A particle in a polyiamond of 24 triangles

·· ·· ·· ▲A ▼B ▲C ·· ·· ··
▲D ▼E ▲F ▼G ▲H ▼I ▲J ▼K ▲L
▼M ▲N ▼O ▲P ▼Q ▲R ▼S ▲T ··
·· ·· ▲U ▼V ▲W ▼X ·· ·· ··

These equilateral triangles of side 1 are joined along their common edges. Bound the lowest eigenvalue λ₁ of the continuum −∇² with hard walls. How much must be known about the higher levels?

Bounds are rounded outwards (lower ones down, upper ones up), and the tabulated levels μ are rounded down and Ritz values up. Gaps come from the printed bounds.

The area is 6√3, so Faber–Krahn gives λ₁ ≥ 1.748. Along the three lattice directions, chord lengths ℓ are at most (5, 4, 3) in H and I; (4, 4, 3) in P and Q; (5, 3, 3) in F, G and J. Each chord costs at least π²/ℓ², |∇ψ|² is 2/3 of the three squared derivatives' sum, and no triangle, listed or not, has a smaller Σ1/ℓ² than the first, so λ₁ ≥ (2π²/3)(1/25 + 1/16 + 1/9) ≥ 1.405.

Crouzeix–Raviart functions are linear on each triangle and match only at edge midpoints. Their lowest level μ obeys μu = 16u − 4s, where s sums u over the other edges of an edge's two triangles. By Collatz–Wielandt, the largest s/u for any positive u on the 28 inner edges bounds μ from below:

edge | u | s | s/u ≤
AB | 20 | 50 + 19 = 69 | 3.450
AG | 50 | 20 + 69 + 85 = 174 | 3.480
BC | 19 | 20 + 47 = 67 | 3.527
CI | 47 | 19 + 83 + 63 = 165 | 3.511
DE | 15 | 9 + 43 = 52 | 3.467
DM | 9 | 15 + 16 = 31 | 3.445
EF | 43 | 15 + 69 + 66 = 150 | 3.489
FG | 69 | 50 + 43 + 66 + 85 = 244 | 3.537
FO | 66 | 43 + 69 + 45 + 76 = 233 | 3.531
GH | 85 | 50 + 69 + 83 + 98 = 300 | 3.530
HI | 83 | 47 + 85 + 98 + 63 = 293 | 3.531
HQ | 98 | 85 + 83 + 92 + 86 = 346 | 3.531
IJ | 63 | 47 + 83 + 37 + 56 = 223 | 3.540
JK | 37 | 63 + 56 + 11 = 130 | 3.514
JS | 56 | 63 + 37 + 64 + 34 = 198 | 3.536
KL | 11 | 37 | 3.364
MN | 16 | 9 + 45 = 54 | 3.375
NO | 45 | 66 + 16 + 76 = 158 | 3.512
OP | 76 | 66 + 45 + 92 + 65 = 268 | 3.527
PQ | 92 | 98 + 76 + 65 + 86 = 325 | 3.533
PV | 65 | 76 + 92 + 28 + 34 = 230 | 3.539
QR | 86 | 98 + 92 + 64 + 50 = 304 | 3.535
RS | 64 | 56 + 86 + 50 + 34 = 226 | 3.532
RX | 50 | 86 + 64 + 24 = 174 | 3.480
ST | 34 | 56 + 64 = 120 | 3.530
UV | 28 | 65 + 34 = 99 | 3.536
VW | 34 | 65 + 28 + 24 = 117 | 3.442
WX | 24 | 50 + 34 = 84 | 3.500

So μ ≥ 16 − 4×223/63 = 116/63, from IJ. Liu's bound 1/λ₁ ≤ 1/μ + (0.1893h)² allows for what such functions miss on triangles of side h. With h = 1 it gives λ₁ ≥ 1.727. From above, take a continuous piecewise linear ψ with these values on the lattice with h = 1/2, where dots lie on the wall:

                 ·   ·   ·
               ·   5   5   ·
     ·   ·   ·   9  12   9   ·   ·   ·
   ·   3   7  12  17  17  11   4   1   ·
 ·   3   7  12  18  20  16   9   ·   ·   ·
   ·   3   7  13  18  17  11   4   ·
     ·   ·   ·  10  13   9   ·   ·   ·
           ·   3   6   5   ·
         ·   ·   ·   ·   ·

With Σψ² = 3934 and Σψψ′ = 10075 over neighbouring pairs, λ₁ ≤ 32(11802 − 10075)/(11802 + 10075) ≤ 2.527. On finer meshes, the same two methods give:

h | edges | μ | lower | upper | gap/upper | time
1/2 | 128 | 2.1417 | 2.101 | 2.518 | 17% | 10 ms
1/4 | 544 | 2.2355 | 2.224 | 2.369 | 6.1% | 20 ms
1/8 | 2240 | 2.271 | 2.268 | 2.321 | 2.3% | 50 ms
1/16 | 9088 | 2.285 | 2.284 | 2.305 | 0.91% | 0.5 s (also bounding λ₂ to λ₅)

The finest mesh also proves λ₂ ≥ ρ = 5.14. For a normalized trial state u of energy Λ < ρ and a field σ with div σ = −Λu, let η² = ∫|σ − ∇u|². Lehmann–Goerisch gives 1/λ₁ ≤ 1/Λ + ρη²/(Λ²(ρ − Λ)).

degree | triangles | η² | lower | upper Λ | gap/upper | time
2 | 96 | 0.036 | 2.256 | 2.320 | 2.8% | 20 ms
4 | 96 | 0.0085 | 2.284 | 2.300 | 0.70% | 20 ms
2 | 212, graded | 0.0053 | 2.2895 | 2.2991 | 0.42% | 20 ms
4 | 328, graded | 4.112×10⁻⁵ | 2.294327 | 2.29440225 | 0.0033% | 60 ms

Keep degree 4 without grading, whose lowest Ritz values are 2.300, 5.176, 5.795 and 7.878. With n states, ρ must bound level n + 1 and exceed the n-th of these.

n | source of ρ | ρ | λ₁ ≥ | gap/2.300
1 | two equal discs (Krahn–Szegő) | 3.49 | 2.274 | 1.1%
1 | h = 1/2 | 4.58 | 2.282 | 0.78%
1 | h = 1/4 | 4.97 | 2.283 | 0.74%
1 | h = 1/16 | 5.14 | 2.284 | 0.70%
2 | h = 1/16 | 5.77 | 2.285 | 0.65%
4 | h = 1/16 | 10.2 | 2.288 | 0.52%